Effective mass along ∇x from the ground state's density, in a rhombohedral lattice with space group R3̄

In the infinite continuum, H = −∇² + (∇²√ρ)/√ρ has ground state √ρ, where

ρ = 1 + 0.15 C₁ − 0.1 C₂
C₁ = cos(x + z) + cos(y − z) + cos(x − y − z)
C₂ = cos(2x − y + 3z) + cos(x − 2y − 3z) + cos(x + y − 3z)

The coordinates are the phases of the reciprocal basis vectors, in which ∇² = ∂x² + ∂x∂y + ∂y² + 0.25∂z². For small k along ∇x the lowest band is φ|k|². Bound φ = m/m*, which is also a mean-field condensate's superfluid fraction at this density.

Bounds are rounded outwards (lower ones down, upper ones up). Percentages come from the printed numbers.

For periodic u, the state √ρ exp(iκ(x + u)) has energy κ²J, where J = ⟨ρ|∇(x + u)|²⟩ is a mean over the cell. The best u is exact to order κ², so φ = min J. Subdividing the cell proves 0.44 ≤ ρ ≤ 1.56, so φ ≥ 0.44. By Cauchy–Schwarz, any conserved current also gives a lower bound. A uniform one gives φ ≥ 1/⟨1/ρ⟩ ≥ 0.94. At fixed x, ρ averages to 1, so no u(x) improves on φ ≤ 1.

Any u has a residual r = ∇·ρ∇(x + u), and correcting it would lower J by exactly ⟨r (−∇·ρ∇)⁻¹ r⟩. Replacing ρ there by its extremes puts the minimum between J − R/0.44 and J − R/1.56, where R = ⟨r (−∇²)⁻¹ r⟩. These 31 waves are needed, with −∇²f = tf:

wave | t | mean square
f₁ = sin(x + z) | 1.25 | 1/2
f₂ = sin(x − y − z) | 1.25 | 1/2
f₃ = sin(y − z) | 1.25 | 1/2
f₄ = sin(2x − y + 3z) | 5.25 | 1/2
f₅ = sin(x + y − 3z) | 5.25 | 1/2
f₆ = sin(x − 2z) | 2 | 1/2
f₇ = sin(x − y + 2z) | 2 | 1/2
f₈ = sin(y + 2z) | 2 | 1/2
f₉ = sin(2x − y) | 3 | 1/2
f₁₀ = sin(x + y) | 3 | 1/2
f₁₁ = sin(x − 2y) | 3 | 1/2
f₁₂ = sin(2x + 2z) | 5 | 1/2
f₁₃ = sin(2x − 2y − 2z) | 5 | 1/2
f₁₄ = sin(x + 4z) | 5 | 1/2
f₁₅ = sin(x − y − 4z) | 5 | 1/2
f₁₆ = sin(2y − 2z) | 5 | 1/2
f₁₇ = sin(y − 4z) | 5 | 1/2
f₁₈ = sin(3x − 2y + 2z) | 8 | 1/2
f₁₉ = sin(2x + y − 2z) | 8 | 1/2
f₂₀ = sin(2x − 4z) | 8 | 1/2
f₂₁ = sin(2x − 2y + 4z) | 8 | 1/2
f₂₂ = sin(x − 3y − 2z) | 8 | 1/2
f₂₃ = sin(2y + 4z) | 8 | 1/2
f₂₄ = sin 3x | 9 | 1/2
f₂₅ = sin(3x − 3y) | 9 | 1/2
f₂₆ = sin(3x − y + 4z) | 11 | 1/2
f₂₇ = sin(2x − 3y − 4z) | 11 | 1/2
f₂₈ = sin(x + 2y − 4z) | 11 | 1/2
f₂₉ = sin(x + y + 6z) | 12 | 1/2
f₃₀ = sin(x − 2y + 6z) | 12 | 1/2
f₃₁ = sin(4x − 2y + 6z) | 21 | 1/2

∇x·∇C₁ = −f₁ − 0.5 f₂ − 0.5 f₃ and ∇x·∇C₂ = −1.5 f₄ − 1.5 f₅. So u = 0 has r = −0.15 f₁ − 0.075 f₂ − 0.075 f₃ + 0.15 f₄ + 0.15 f₅ and R = 0.15²×(1/2)/1.25 + 0.075²×(1/2)/1.25 + 0.075²×(1/2)/1.25 + 0.15²×(1/2)/5.25 + 0.15²×(1/2)/5.25 ≈ 0.01779, giving 0.959 ≤ φ ≤ 0.989. Next vary u in f₁, f₂, f₃ and f₄.

−∇·(C₁∇f₁) = (1/2) f₇ + (1/2) f₈ + (3/4) f₉ + (3/4) f₁₀ + (5/4) f₁₂
−∇·(C₂∇f₁) = (1/2) f₇ + (1/4) f₁₃ − (1/4) f₁₇ + f₁₉ + f₂₃ + (7/4) f₂₆
−∇·(C₁∇f₂) = (1/2) f₆ − (1/2) f₈ + (3/4) f₉ + (3/4) f₁₁ + (5/4) f₁₃
−∇·(C₂∇f₂) = −(1/2) f₈ − (1/4) f₁₄ − (1/4) f₁₆ + f₁₈ + f₂₀ + (7/4) f₂₇
−∇·(C₁∇f₃) = (1/2) f₆ − (1/2) f₇ + (3/4) f₁₀ − (3/4) f₁₁ + (5/4) f₁₆
−∇·(C₂∇f₃) = (1/2) f₆ + (1/4) f₁₂ + (1/4) f₁₅ − f₂₁ − f₂₂ + (7/4) f₂₈
−∇·(C₁∇f₄) = (3/2) f₇ + (9/4) f₁₂ + (9/4) f₁₄ + 3 f₁₈ + 3 f₂₁ + (15/4) f₂₆
−∇·(C₂∇f₄) = (9/4) f₂₄ + (9/4) f₂₅ + 3 f₂₉ + 3 f₃₀ + (21/4) f₃₁

With coefficients c₁, c₂, c₃ and c₄, J = 1 + 0.15 c₁ + 0.075 c₂ + 0.075 c₃ − 0.15 c₄ + 0.625 c₁² + 0.625 c₂² + 0.625 c₃² + 2.625 c₄². Near its minimum, u = −0.12 f₁ − 0.06 f₂ − 0.06 f₃ + 0.03 f₄ has J ≈ 0.98436 and
r = −0.0075 f₄ + 0.15 f₅ + 0.006 f₆ − 0.00825 f₇ + 0.0075 f₈ + 0.02025 f₉ + 0.02025 f₁₀ + 0.010875 f₁₂ + 0.00825 f₁₃ − 0.008625 f₁₄ − 0.0015 f₁₅ + 0.01275 f₁₆ + 0.003 f₁₇ − 0.0195 f₁₈ − 0.012 f₁₉ − 0.006 f₂₀ − 0.0075 f₂₁ + 0.006 f₂₂ − 0.012 f₂₃ + 0.00675 f₂₄ + 0.00675 f₂₅ − 0.037875 f₂₆ − 0.0105 f₂₇ − 0.0105 f₂₈ + 0.009 f₂₉ + 0.009 f₃₀ + 0.01575 f₃₁.
Then R ≈ 0.00251 (its largest parts being 85% from f₅, 2.7% from f₉ and 2.7% from f₁₀), so 0.9786 ≤ φ ≤ 0.9828. The best u has the symmetry of ∇x·∇ρ, and all such waves up to a cutoff give:

symmetrized waves in u | J ≤ | φ ≥ | φ ≤ | width/(1 − φ) | time
25 with t ≤ 5.25 | 0.98202 | 0.98147 | 0.98187 | 2.2% | 3 ms
56 with t ≤ 11 | 0.981790 | 0.981724 | 0.981771 | 0.26% | 2 ms
140 with t ≤ 19.25 | 0.981772 | 0.981744 | 0.981765 | 0.12% | 5 ms
312 with t ≤ 32 | 0.98175854 | 0.98175817 | 0.98175844 | 0.0015% | 13 ms

So 1.01858049 ≤ m*/m ≤ 1.01858078. Second order in ρ − 1 gives 1 − 0.01779, which is provably too high, by about 2.5% of 1 − φ. Along ∇z, φ lies in [0.9865, 0.9866], so that direction is lighter.

Changing the modulation gives:

ρ | second order | certified φ
1 + 0.075 C₁ − 0.05 C₂ | 0.9956 | [0.9955, 0.9956]
1 − 0.1 C₂ | 0.9957 | [0.9956, 0.9957]
1 + 0.15 C₁ | 0.9865 | [0.9862, 0.9863]